Relaxation rate of a birth–death process with saturable gain

A count n = 0, 1, 2, … rises by one at rate b(n) = 2n/(n + 6) + 8(n + 1)/(n + 6) (saturating self-activation + saturable gain) and falls by one at rate d(n) = n (decay). Bound the generator's gap Δ, with no cut-off on n.

Bounds are rounded outwards (lower ones down, upper ones up), and the constant B in Hardy's inequality is rounded up. Percentages come from the printed bounds.

For any observable f, the differences f(n+1) − f(n) decay under a tridiagonal matrix whose row n is −d(n), a(n) = b(n) + d(n+1), −b(n+1). Constants drop out, so its lowest level is Δ. A positive trial vector with successive ratios v(n) gives Chen's Barta-type bound Δ ≥ inf κ(n), κ = a(n) − d(n)/v(n−1) − b(n+1)v(n).
With v = 1, κ = (n² + 13n − 10)/[(n + 6)(n + 7)], and runs −5/21, 1/14, 5/18, 19/45, 29/55, 20/33, …. Its least value is at n = 0, and gives no bound.

From π(n+1)/π(n) = b(n)/d(n+1), the equilibrium π runs 0.061, 0.081, 0.104, 0.122, 0.129, 0.124, 0.109, 0.088, 0.066, 0.046, 0.030, 0.018, 0.011, 0.0058, 0.0030, …, with median 5. Hardy's inequality gives Δ ≥ 1/(4B), where B is the largest product of a tail's probability and the resistance Σ1/(πb) between it and the median. From the unrounded π, the largest on each side are 0.142 × 11.1 for n ≤ 1 and 0.183 × 5.06 for n ≥ 8. So Δ ≥ 1/(4 × 1.58) ≥ 0.158.

To force κ ≥ x, take p(n) = b(n+1)v(n) from the pivots p(n) = a(n) − x − b(n)d(n)/p(n−1):
n | b | d | a | p at x = 0.48, rounded down | at 0.49, up
0 | 4/3 | 0 | 7/3 | 1.853 | 1.844
1 | 18/7 | 1 | 32/7 | 2.703 | 2.687
2 | 3.5 | 2 | 6.5 | 3.43 | 3.405
3 | 38/9 | 3 | 74/9 | 4.049 | 4.013
4 | 4.8 | 4 | 9.8 | 4.578 | 4.526
5 | 58/11 | 5 | 124/11 | 5.033 | 4.958
6 | 17/3 | 6 | 38/3 | 5.431 | 5.32
7 | 6 | 7 | 14 | 5.786 | 5.616
8 | 44/7 | 8 | 107/7 | 6.114 | 5.842
9 | 98/15 | 9 | 248/15 | 6.436 | 5.979
10 | 6.75 | 10 | 17.75 | 6.782 | 5.971
11 | 118/17 | 11 | 322/17 | 7.203 | 5.664
12 | 64/9 | 12 | 181/9 | – | 4.556
13 | 138/19 | 13 | 404/19 | – | 0.04861
14 | 7.4 | 14 | 22.4 | – | −2109
As p(11) ≥ b(12), continue with v = 1. Then κ(12 + j) − 0.48 ≥ (13j² + 481j + 3146)/[25(j + 18)(j + 19)] ≥ 0, so Δ ≥ 0.48. The pivot −2109 shows that a finite block has a level at or below 0.49, so Δ ≤ 0.49.

The same two tests, with x optimized:
pivots kept | tail v | Δ ≥ | Δ ≤ | width over the best upper bound | seconds
3 | 1 | 0.134 | 1.14 | 208% | 0.08
7 | 1 | 0.421 | 0.638 | 45% | 0.07
10 | 1 | 0.472 | 0.531 | 12% | 0.08
13 | 1 | 0.4827 | 0.4942 | 2.4% | 0.07
16 | 1 | 0.48404 | 0.4856 | 0.32% | 0.1
20 | 1 | 0.484166 | 0.484218 | 0.011% | 0.09
23 | 1 | 0.484169 | 0.484173 | <0.001% | 0.09

So 0.484169 ≤ Δ ≤ 0.484173, a width of under 0.001% of the upper bound. Hardy reaches 33% of that bound. The test function n has ⟨b⟩/Var n ≈ 4.79/9.01, about 1.10 times that bound (uncertified).